Order of two Bloch levels at Γ in an orthorhombic lattice with space group Pna2₁

A particle in the infinite continuum has H = −∇² + V, with

V = −C₁ + C₂ − 0.8 C₃ + C₄
C₁ = cos x cos y
C₂ = sin y sin z
C₃ = sin y cos z
C₄ = sin x cos y sin z

The coordinates are the phases bᵢ·r of the cell's reciprocal basis, so ∇² = ∂x² + 1.5∂y² + 2∂z², with energies in units of ħ²b₁²/2m. Reciprocal vectors G = (h, j, l) have integer entries, and |G|² = h² + 1.5j² + 2l².

At Bloch vector k = (0, 0, 0), sector A is even under (x, y, z) → (−x + π, y + π, z + π), and odd under (−x, −y, z + π). Sector B is even under (−x, −y, z + π), and odd under (−x + π, y + π, z + π). Bound their lowest levels, E_A and E_B, and Δ = E_B − E_A.

Bounds are rounded outwards (lower ones down, upper ones up). Percentages, and bounds on Δ for this V, come from the printed numbers.

Term by term V ≥ −(1×1 + 1×1 + 0.8×1 + 1×1) = −3.8, and subdividing the cell proves V ≥ v = −1.84.

Sector A has symmetrized waves of kinetic energy 1, 2.5, 3, …, of which 16 are needed.

function | kinetic energy t | mean square
f₁ = sin x | 1 | 1/2
f₂ = cos y sin z | 3.5 | 1/4
f₃ = sin x sin y cos z | 4.5 | 1/8
f₄ = sin x sin y sin z | 4.5 | 1/8
f₅ = sin 2x cos y | 5.5 | 1/4
f₆ = sin 2y | 6 | 1/2
f₇ = sin x cos 2y | 7 | 1/4
f₈ = cos 2x cos y sin z | 7.5 | 1/8
f₉ = sin x sin 2z | 9 | 1/4
f₁₀ = sin x cos 2z | 9 | 1/4
f₁₁ = cos 2x sin 2y | 10 | 1/4
f₁₂ = sin 2x sin 2y sin z | 12 | 1/8
f₁₃ = sin 2y cos 2z | 14 | 1/4
f₁₄ = sin x cos 2y sin 2z | 15 | 1/8
f₁₅ = sin x cos 2y cos 2z | 15 | 1/8
f₁₆ = cos 2x sin 2y cos 2z | 18 | 1/8

C₁f₁ = (1/2) f₅
C₂f₁ = f₄
C₃f₁ = f₃
C₄f₁ = (1/2) f₂ − (1/2) f₈
Vf₁ = 0.5 f₂ − 0.8 f₃ + f₄ − 0.5 f₅ − 0.5 f₈
C₁f₄ = (1/4) f₁₂
C₂f₄ = (1/4) f₁ − (1/4) f₇ − (1/4) f₁₀ + (1/4) f₁₅
C₃f₄ = (1/4) f₉ − (1/4) f₁₄
C₄f₄ = (1/8) f₆ − (1/8) f₁₁ − (1/8) f₁₃ + (1/8) f₁₆
Vf₄ = 0.25 f₁ + 0.125 f₆ − 0.25 f₇ − 0.2 f₉ − 0.25 f₁₀ − 0.125 f₁₁ − 0.25 f₁₂ − 0.125 f₁₃ + 0.2 f₁₄ + 0.25 f₁₅ + 0.125 f₁₆

So f₁ has energy θ = 1, and squared couplings (after normalization) w₂ = 0.5²/2 = 0.125, w₃ = 0.8²/4 = 0.16, w₄ = 1²/4 = 0.25, w₅ = 0.5²/2 = 0.125 and w₈ = 0.5²/4 = 0.0625. Orthogonal to f₁ and f₄, H ≥ t + v ≥ 2.5 − 1.84 = 0.66. So E = 0.659 is a lower bound if the Schur complement of H − E on f₁ and f₄ is nonnegative. Each other function lowers that by at most the product of its couplings over t + v − E, which leaves 1/2 × [[a, b], [b, c]], with
a = 0.341 − 0.125/1.001 − 0.16/2.001 − 0.125/3.001 − 0.0625/5.001 ≥ 0.082
c = 0.96025 − 0.015625/3.501 − 0.03125/4.501 − 0.05125/6.501 − 0.0078125/7.501 − 0.015625/9.501 − 0.0078125/11.501 − 0.025625/12.501 − (1/256)/15.501 ≥ 0.9352
b = 0.25
As a > 0 and ac ≥ b², E_A ≥ 0.659. From above, f₁ + u f₄ has energy (1 + 0.5 u + 1.125 u²)/(1 + 0.25 u²), and u = −0.28 gives E_A ≤ 0.930.

Sector B starts at t = 1, 1.5, 2.5, …, of which eleven are needed.

function | t | mean square
g₁ = cos x | 1 | 1/2
g₂ = cos y | 1.5 | 1/2
g₃ = sin x sin z | 3 | 1/4
g₄ = cos x sin y sin z | 4.5 | 1/8
g₅ = cos x sin y cos z | 4.5 | 1/8
g₆ = cos 2x cos y | 5.5 | 1/4
g₇ = cos x cos 2y | 7 | 1/4
g₈ = sin 2x cos y sin z | 7.5 | 1/8
g₉ = sin 2y sin z | 8 | 1/4
g₁₀ = sin 2y cos z | 8 | 1/4
g₁₁ = sin x cos 2y sin z | 9 | 1/8

C₁g₁ = (1/2) g₂ + (1/2) g₆
C₂g₁ = g₄
C₃g₁ = g₅
C₄g₁ = (1/2) g₈
Vg₁ = −0.5 g₂ + g₄ − 0.8 g₅ − 0.5 g₆ + 0.5 g₈
C₁g₂ = (1/2) g₁ + (1/2) g₇
C₂g₂ = (1/2) g₉
C₃g₂ = (1/2) g₁₀
C₄g₂ = (1/2) g₃ + (1/2) g₁₁
Vg₂ = −0.5 g₁ + 0.5 g₃ − 0.5 g₇ + 0.5 g₉ − 0.4 g₁₀ + 0.5 g₁₁

Here θ = 1, and w₂ = 0.5² = 0.25, w₄ = 1²/4 = 0.25, w₅ = 0.8²/4 = 0.16, w₆ = 0.5²/2 = 0.125 and w₈ = 0.5²/4 = 0.0625. Keeping g₁ and g₂, with E = 0.45 below 2.5 − 1.84:
a = 0.55 − 0.41/2.21 − 0.125/3.21 − 0.0625/5.21 ≥ 0.313
c = 1.05 − 0.125/0.71 − 0.125/4.71 − 0.205/5.71 − 0.0625/6.71 ≥ 0.802
b = −0.5
As a > 0 and ac ≥ b², E_B ≥ 0.45. From above, g₁ + u g₂ has energy (1 − u + 1.5 u²)/(1 + u²), and u = 0.62 gives E_B ≤ 0.70.

So far −0.48 ≤ Δ ≤ 0.041, which leaves the order open. Now let P project on a sector's n functions of least kinetic energy, listed above or not. Ritz's upper bound ignores the rest. Schur's lower bound keeps the couplings to them, but lowers V to −1.84 among them. Aronszajn's lowers W = V + 1.84 ≥ 0 to WP(PWP)⁻¹PW, and also bounds the second level, which Temple's inequality needs.

sector | n | Ritz (upper) | Schur | Aronszajn | Temple | (upper − best lower)/splitting | time
A | 1 | 1.00 | 0.62 | 0.65 | no bound | 145% | 4 ms
A | 4 | 1.00 | 0.61 | 0.68 | −0.25 | 133% | 4 ms
A | 9 | 0.812 | 0.795 | 0.795 | 0.731 | 7.0% | 4 ms
A | 22 | 0.8011 | 0.7993 | 0.7994 | 0.7853 | 0.70% | 6 ms
A | 50 | 0.7996396 | 0.7996312 | 0.7996314 | 0.7994985 | 0.0034% | 9 ms
A | 111 | 0.79963203 | 0.79963198 | 0.79963198 | 0.79963073 | 2.1×10⁻⁵% | 26 ms
B | 1 | 1.00 | −0.53 | −0.39 | no bound | 576% | 4 ms
B | 3 | 0.70 | 0.44 | 0.48 | −0.86 | 91% | 5 ms
B | 7 | 0.600 | 0.542 | 0.545 | 0.343 | 23% | 5 ms
B | 18 | 0.5594 | 0.5580 | 0.5581 | 0.5477 | 0.54% | 5 ms
B | 43 | 0.558360 | 0.558280 | 0.558281 | 0.557126 | 0.033% | 9 ms
B | 97 | 0.55828834 | 0.55828817 | 0.55828817 | 0.55828358 | 7.0×10⁻⁵% | 21 ms

Hence −0.24134386 ≤ Δ ≤ −0.24134364, and B is lower. Among all the levels at this k (uncertified), E_A is band 3 and E_B is band 2.

First-order perturbation theory gives Δ = 0, missing the splitting. Second order gives 1 − 0.125/2.5 − 0.41/3.5 − 0.125/4.5 − 0.0625/6.5 ≈ 0.7955 for A, which is provably too low, by about 1.7% of |Δ|. For B it gives 1 − 0.25/0.5 − 0.41/3.5 − 0.125/4.5 − 0.0625/6.5 ≈ 0.3455, which is provably too low, by about 88% of |Δ|.

With λV in place of V, the two unrounded second-order sums predict Δ ≈ −0.45 λ².

λ | predicted | certified Δ
−1 | −0.450 | [−0.242, −0.241]
0.25 | −0.0281 | [−0.0263, −0.0262]
0.5 | −0.113 | [−0.0890, −0.0889]
1 | −0.450 | [−0.242, −0.241]
2 | −1.80 | [−0.475, −0.474]
4 | −7.20 | [−0.524, −0.523]